Weighted cluster bounds for the Hubbard model with exchange on the face-centred cubic lattice at n = 8/5

Spin-½ electrons move on an infinite three-dimensional lattice. The bond vectors, in the lattice basis, are (1,0,0), (0,1,0), (0,0,1), (1,0,−1), (1,−1,0), (0,1,−1). Each site has twelve bonds.

  H = Σ_bonds [−t T_ij + J S_i·S_j] + Σ_sites U d_i,

with T_ij = Σ_σ (c†_iσ c_jσ + h.c.), n_i = n_i↑ + n_i↓, d_i = n_i↑ n_i↓ and S_i the spin at i. Here t = 1, J = −0.4 and U = 3. There are n = 8/5 electrons per site, and e is the ground-state energy per site. How well do clusters of 2 to 8 sites bound e from below?

Bounds are rounded outwards (lower ones down, upper ones up), and levels are rounded down unless marked “about”; a tiny safety margin can shift even round values. Unless stated otherwise, gaps and percentages come from the printed numbers.

Single bonds. Sharing each site's terms equally among its bonds writes H as a sum of two-site operators h.
  6 per cell: h = −T_12 − 0.4 S_1·S_2 + 0.25(d_1 + d_2). Its covalent and even ionic singlets form [[0.3, −2], [−2, 0.25]]. With N = 0 to 4 electrons the lowest levels are 0, −1, −1.7252, −0.75 and 0.5.
A bond holds N = 16/5 on average, and the cheapest mixture has N = 3 and 4, with weights 4/5 and 1/5, so e ≥ 6 × [4/5 × (−0.75) + 1/5 × (0.5)] = −3.0000.

Upper bounds come from trial states. Uncorrelated sites, filled at random so as to minimize just the on-site terms, have energy 1.8. A Hartree–Fock state with no appreciable local spins and about equal densities on all sites gives e ≤ 0.5166. Separate rods holding 13/24 of the bonds, in matrix-product states of bond dimension 50, give e ≤ 0.8807. A gap is the distance from a lower bound to 0.5166, relative to the energy 1.8 − 0.5166 = 1.2834 gained over the uncorrelated sites.

Anderson's clusters. Averaging a ground state over the lattice's symmetries keeps its energy and gives equivalent terms equal means. So if a cluster operator h has the same total coefficient, for each type of term, as one cell of H − μ Σ n_i, then e − 1.6μ = ⟨h⟩, which is at least the lowest level λ of h over all sectors of particle number and Sᶻ. Each bound has its own best μ, and a cluster's means refer to a mixture of the lowest states of h with the right density. The table gives the lower bound on e when each total is shared equally, and when the shares are optimized. Sites are named by position, so 100 is the site at (1,0,0).
row | sites | shape | bonds | largest sector | equal weights | optimized | gap | seconds
(a) | 000 001 010 | triangle | 3 | 9 | −0.7201 | −0.7201 | 96% | <0.1
(b) | 000 001 010 100 | complete graph | 6 | 36 | 0.0399 | 0.0399 | 37% | <0.1
(c) | 010 011 100 101 110 | four triangles | 8 | 100 | −0.9524 | −0.5662 | 84% | 0.1
(d) | 001 002 010 011 101 | five triangles | 8 | 100 | −0.4631 | 0.0760 | 34% | 0.1
(e) | 001 010 011 100 101 110 | eight triangles | 12 | 400 | −0.5616 | −0.5616 | 84% | 0.2
(f) | 011 012 021 101 110 111 | eight triangles | 11 | 400 | −0.2172 | 0.0905 | 33% | 0.3
(g) | 001 002 010 011 100 101 110 | eleven triangles | 15 | 1225 | −0.3342 | 0.0827 | 34% | 1
(h) | 011 012 020 021 101 110 111 | ten triangles | 14 | 1225 | −0.3626 | 0.0907 | 33% | 2
(i) | 002 003 011 012 101 102 110 111 | 14 triangles | 18 | 4900 | −0.2754 | 0.0890 | 33% | 6
(j) | 010 011 012 020 021 101 110 111 | 13 triangles | 17 | 4900 | −0.2313 | 0.0926 | 33% | 12
With equal weights (c), (d), (e), (f), (g), (h), (i) and (j) each lose to some smaller cluster. Optimized, (d) with 5 sites beats every equal-weight row. At equal size, optimized (f) beats (e), (h) beats (g) and (j) beats (i) despite having fewer bonds.

Number the sites as listed, from 1. Row (c) has bonds 12 13 15 24 25 34 35 45. Its optimized weights, at μ = 7.74, round to
  h = −2.47(T_12 + T_13 + T_24 + T_34)/4 − 3.53(T_15 + T_25 + T_35 + T_45)/4 − 4.08(S_1·S_2 + S_1·S_3 + S_2·S_4 + S_3·S_4)/4 + 1.68(S_1·S_5 + S_2·S_5 + S_3·S_5 + S_4·S_5)/4 + 2.62(d_1 + d_2 + d_3 + d_4)/4 + 0.38 d_5 − 5.68(n_1 + n_2 + n_3 + n_4)/4 − 2.06 n_5.
With 0, 1, 2, … electrons the lowest levels are about 0.00, −4.15, −8.23, −9.60, −11.25, −11.96, −12.951, −12.950, −12.950, −12.950, −12.48. The proved minimum gives e ≥ −12.9512 + 7.74 × 1.6 = −0.5672. A separate certificate, not shown, has less rounded coefficients, and its own minimum over all particle numbers gives −0.5662.

Row (d) has bonds 12 13 14 15 24 25 34 45. Its optimized weights, at μ = 7.31, round to
  h = −3.85(T_12 + T_15 + T_24 + T_45)/4 − 0.21(T_13 + T_34)/2 − 1.02 T_14 − 0.92 T_25 − 0.01(S_1·S_2 + S_1·S_5 + S_2·S_4 + S_4·S_5)/4 − 0.99(S_1·S_3 + S_3·S_4)/2 − 1.16 S_1·S_4 − 0.24 S_2·S_5 + 0.9(d_1 + d_4)/2 + 1.12(d_2 + d_5)/2 + 0.98 d_3 − 3.22(n_1 + n_4)/2 − 3(n_2 + n_5)/2 − 1.09 n_3.
The levels are about 0.00, −4.46, −8.66, −9.76, −10.60, −11.12, −11.620, −11.618, −11.622, −11.623, −11.620. The proved minimum gives e ≥ −11.6234 + 7.31 × 1.6 = 0.0726. A separate certificate with less rounded coefficients gives 0.0760.

Row (f) has bonds 12 13 14 15 16 23 26 36 45 46 56. In its certificate, at μ = 7.27, h is the sum over rows of the coefficient times the average of the operators.
operators | equal share | mean at equal shares (uncertified) | optimized coefficient, rounded
T_ij, total −6:
  T_12, T_13, T_14, T_15, T_26, T_36, T_46, T_56 | 8/11 | 0.63 | −4.06
  T_16 | 1/11 | −0.66 | −1.01
  T_23, T_45 | 2/11 | −0.25 | −0.93
d_i, total 3:
  d_1, d_6 | 1/3 | 0.49 | 0.64
  d_2, d_3, d_4, d_5 | 2/3 | 0.68 | 2.36
S_i·S_j, total −2.4:
  S_1·S_2, S_1·S_3, S_1·S_4, S_1·S_5, S_2·S_6, S_3·S_6, S_4·S_6, S_5·S_6 | 8/11 | −0.02 | −0.07
  S_1·S_6 | 1/11 | −0.07 | −1.47
  S_2·S_3, S_4·S_5 | 2/11 | −0.01 | −0.86
n_i, total −7.27:
  n_1, n_6 | 1/3 | 1.46 | −2.91
  n_2, n_3, n_4, n_5 | 2/3 | 1.67 | −4.36
The levels are about 0.00, −3.52, −6.74, −8.21, −9.46, −10.16, −10.73, −11.32, −11.542, −11.543, −11.542, −11.537, −11.540. The proved minimum gives e ≥ −11.5433 + 7.27 × 1.6 = 0.0887. A separate certificate with less rounded coefficients gives 0.0905. Equal weights let ⟨T_12⟩ exceed ⟨T_16⟩ by 1.29, and the optimum brings both to about 0.27.

Reweighting (f) gains 0.3077, or 42% of its gap at equal weights. By the unrounded bounds of separate runs, reweighting only T_ij gives 74% of that gain, only n_i gives 16%, only d_i gives 13% and only S_i·S_j gives 6%. Reweighting all but T_ij gives 35%, all but n_i gives over 99%, all but d_i gives over 99% and all but S_i·S_j gives 95%.

The gap 0.4261 of (f) splits among the terms of H by the difference of their uncertified means:
term | coefficient per site | mean in the bound | in the best trial state | part of the gap
T_ij | −6 | 0.2663 | 0.2360 | 0.182
d_i | 3 | 0.6000 | 0.6400 | 0.120
S_i·S_j | −2.4 | 0.0466 | −0.0052 | 0.124

Result: 0.0926 ≤ e ≤ 0.5166, a gap of 33%. The lower bound comes from row (j), by a separate certificate that is not shown.